Stark shift of 5-methylcyclopenta-1,3-diene at 10 kV/cm

Treat 5-methylcyclopenta-1,3-diene (SMILES CC1C=CC=C1) as a rigid rotor with principal axes a, b and c, ignoring nuclear spin. Its calculated dipole (B3LYP/def2-SVPD) is 0.46 D along the a axis and 0.14 D along the c axis. With no angular momentum about the field, a state is a function of the field's direction n = (x, y, z) in the frame (a, b, c). In GHz, with its rounded rotational constants, a coupling of 0.5034 per D·kV/cm and L = −i n×∇ on the unit sphere,

H = 7.04 L_x² + 3.51 L_y² + 2.59 L_z² − 2.32x − 0.7z.

Bound its lowest eigenvalue E, and how well 10 kV/cm orients the dipole. All claims are about this model, not about experiment.

Bounds, including derived ones and any figure marked "at least", are rounded outwards (lower ones down, upper ones up), and the field term's minimum is rounded down. Gaps and percentages come from the printed bounds.

The field term alone gives E ≥ −2.42331. To use the kinetic energy, take Barta's bound E ≥ min Hψ/ψ with ψ = exp(k·n). The linear part of this local energy is (6.1k_x − 2.32)x + (10.55k_z − 0.7)z, when k_y = 0, and the rest is −7.04(n×k)_x² − 3.51(n×k)_y² − 2.59(n×k)_z². Cancelling the linear part, with k ≈ (0.38, 0, 0.0664), proves E ≥ −0.524. The better choice k = (0.335, 0, 0.0615) has

Hψ/ψ ≈ −0.2765x − 0.0512z − 0.0133x² + 0.1446xz − 0.3173y² − 0.3939z².

Add 0.408(x² + y² + z² − 1), which is zero, and complete the squares:

0.3947(x + 0.1832z − 0.3502)² + 0.09071y² + 0.0008419(z − 0.3084)² − 0.4565.

Done in exact fractions, this gives E ≥ −0.457.

From above, k = (0.366, 0, 0.065) has |⟨n⟩| = coth 2|k| − 1/(2|k|) = 0.2391419, with |k| = 0.3717271, and energy (0.2391419/0.3717271)(3.05·0.366² + 5.275·0.065² − 2.32·0.366 − 0.7·0.065). Hence E ≤ −0.29835.

For a convergent ladder, keep the spherical harmonics up to J, and within the rest replace the field term by its minimum, about −2.42331. That lowers H and leaves only shell J + 1 coupled; higher shells lie above 2.59(J + 2)(J + 3) − 2.42331. At J = 0 the coupled levels solve E = −2.32²/[3(3.677 − E)] − 0.7²/[3(8.127 − E)], the rest of shell 1 lies at 7.207, and the bound is the least of all these.

J | lower | Ritz (upper) | gap/|E| | time
0 | −0.46 | 0 | 154% | 5 ms
1 | −0.2997 | −0.2955 | 1.4% | 5 ms
2 | −0.2991661 | −0.2991579 | 0.0027% | 7 ms
3 | −0.29916559 | −0.29916557 | 6.7×10⁻⁶% | 6 ms

So the exponentials miss E by 53% from below and 0.27% from above, and the ladder passes them at J = 1 and J = 2. Second-order perturbation theory, −(2.32²/6.1 + 0.7²/10.55)/3 = −0.3096, is too low by at least 0.010. Harmonic libration about the field, with quanta 3.788 and 4.125, gives half their sum less 2.42331, or 1.5332, too high by at least 1.8. Taken alone, the dipole along a gives [−0.28448, −0.28447] and the dipole along c gives [−0.015466, −0.015465]; their sum is too low by at least 0.00076.

E is concave in the field, and its slope against the relative field is −√(2.32² + 0.7²)⟨cos⟩, for the angle between dipole and field. At 9.9 and 10.1 kV/cm it is at least −0.293402 and −0.304981, against at most −0.299165 midway. So (−0.293402 + 0.299165)/0.01 ≤ √(2.32² + 0.7²)⟨cos⟩ ≤ (−0.299165 + 0.304981)/0.01, and for 5-methylcyclopenta-1,3-diene ⟨cos⟩ lies in [0.2378, 0.2401]. The last Ritz state has ⟨n⟩ = (0.237, 0, 0.042), uncertified, for a dipole along (0.957, 0, 0.289). The next eigenvalue of this H, 6.1 above E without a field, lies in [6.258751, 6.258753] by the last row's matrices, which is 6.55791 to 6.55792 above it.

Gaps and ratios use the printed bounds unless stated. Intermediate decimals and uncertified values are each rounded from full precision. The comparisons with E use the table's best bounds, which are tighter than the worked exponentials'.